The second gap of the optical superlattice 8 cos 2x + 8 cos 4x

An atom on the infinite line has H = −d²/dx² + V with V = 8 cos 2x + 8 cos 4x, of period π, in recoil units. Bound the gap between bands 2 and 3.

Bounds are rounded outwards (lower ones down, upper ones up). Percentages, and bounds on the gap for this V, come from the printed numbers.

V is even, so by Floquet theory gap n lies between the levels aₙ and bₙ that grow out of cos nx and sin nx. Here they are a₂ and b₂, of period π. Subdividing the period proves V ≥ v = −9.01, against −16 from the amplitudes alone.

a₂ is the second level among 1, cos 2x, cos 4x, …, where
V × 1 = 8 cos 2x + 8 cos 4x
V cos 2x = 4 + 4 cos 2x + 4 cos 4x + 4 cos 6x
V cos 4x = 4 + 4 cos 2x + 4 cos 6x + 4 cos 8x
Twice the mean of f(H − E)g, for f and g up to cos 4x, is the matrix

  [−2E, 8, 8]
  [8, 8 − E, 4]
  [8, 4, 16 − E]

At E = 7.11 its pivots in Gaussian elimination (exact in sign) are −14.2, 5.39 and −0.0142. As two are negative, min–max gives a₂ < 7.11. On the omitted waves H − E ≥ q² + v − E, where q ≥ 6 is the wave number. So the Schur complement is at least the matrix minus Σ uuᵀ/(q² + v − E), with u each wave's column of couplings. For the lower bound take E = 6.94:

omitted | u | denominator
cos 6x | (0, 4, 4) | 36 − 9.01 − 6.94 = 20.05
cos 8x | (0, 0, 4) | 64 − 9.01 − 6.94 = 48.05

The entries that change are
(2, 2): 1.06 − 16/20.05 ≈ 0.262
(2, 3): 4 − 16/20.05 ≈ 3.202
(3, 3): 9.06 − 16/20.05 − 16/48.05 ≈ 7.929

The pivots become −13.9, 4.87 and 0.0132. As only one is negative, a₂ ≥ 6.94.

b₂ is the lowest level among sin 2x, sin 4x, sin 6x, …, where
V sin 2x = −4 sin 2x + 4 sin 4x + 4 sin 6x
V sin 4x = 4 sin 2x + 4 sin 6x + 4 sin 8x
V sin 6x = 4 sin 2x + 4 sin 4x + 4 sin 8x + 4 sin 10x
Up to sin 6x the matrix is

  [−E, 4, 4]
  [4, 16 − E, 4]
  [4, 4, 36 − E]

At E = −1.19 its pivots are 1.19, 3.74 and −0.0803. As one is negative, b₂ < −1.19. For the lower bound take E = −1.22:

omitted | u | denominator
sin 8x | (0, 4, 4) | 64 − 9.01 + 1.22 = 56.21
sin 10x | (0, 0, 4) | 100 − 9.01 + 1.22 = 92.21

The entries that change are
(2, 2): 17.22 − 16/56.21 ≈ 16.9354
(2, 3): 4 − 16/56.21 ≈ 3.7154
(3, 3): 37.22 − 16/56.21 − 16/92.21 ≈ 36.7618

The pivots become 1.22, 3.82 and 0.523. As none is negative, b₂ ≥ −1.22.

So 8.13 ≤ a₂ − b₂ ≤ 8.33. With other numbers of waves in each sector:

waves | b₂ | a₂ | uncertainty/gap | time
2 | [−1.29, −0.94] | [3.1, 11.0] | 101% | 3 ms
3 | [−1.217, −1.190] | [6.94, 7.11] | 2.4% | 3 ms
4 | [−1.21234, −1.21154] | [6.94, 7.06] | 1.5% | 3 ms
5 | [−1.212282, −1.212231] | [6.96687, 6.96708] | 0.0032% | 4 ms
6 | [−1.21227846, −1.21227807] | [6.96686, 6.96707] | 0.0026% | 2 ms
7 | [−1.21227845, −1.21227842] | [6.96688227, 6.96688242] | 2.2×10⁻⁶% | 5 ms

The gap therefore lies in [8.17916069, 8.17916087].

Perturbatively, a₂ − b₂ is about twice the amplitude for scattering from wave number −2 to 2. Keeping only forward steps:
−2 → 0 → 2: 4×4/4 ≈ 4.00
−2 → 2: 4
Twice their sum is about 16.0, which is 1.96 times the true value.

Changing one amplitude:

amplitude of cos 4x | a₂ − b₂
−8 | [−0.000001, 0.000001]
0 | [4.08, 4.09]
4 | [5.88, 5.89]
8 | [8.17, 8.18]
16 | [14.2, 14.3]
24 | [20.5, 20.6]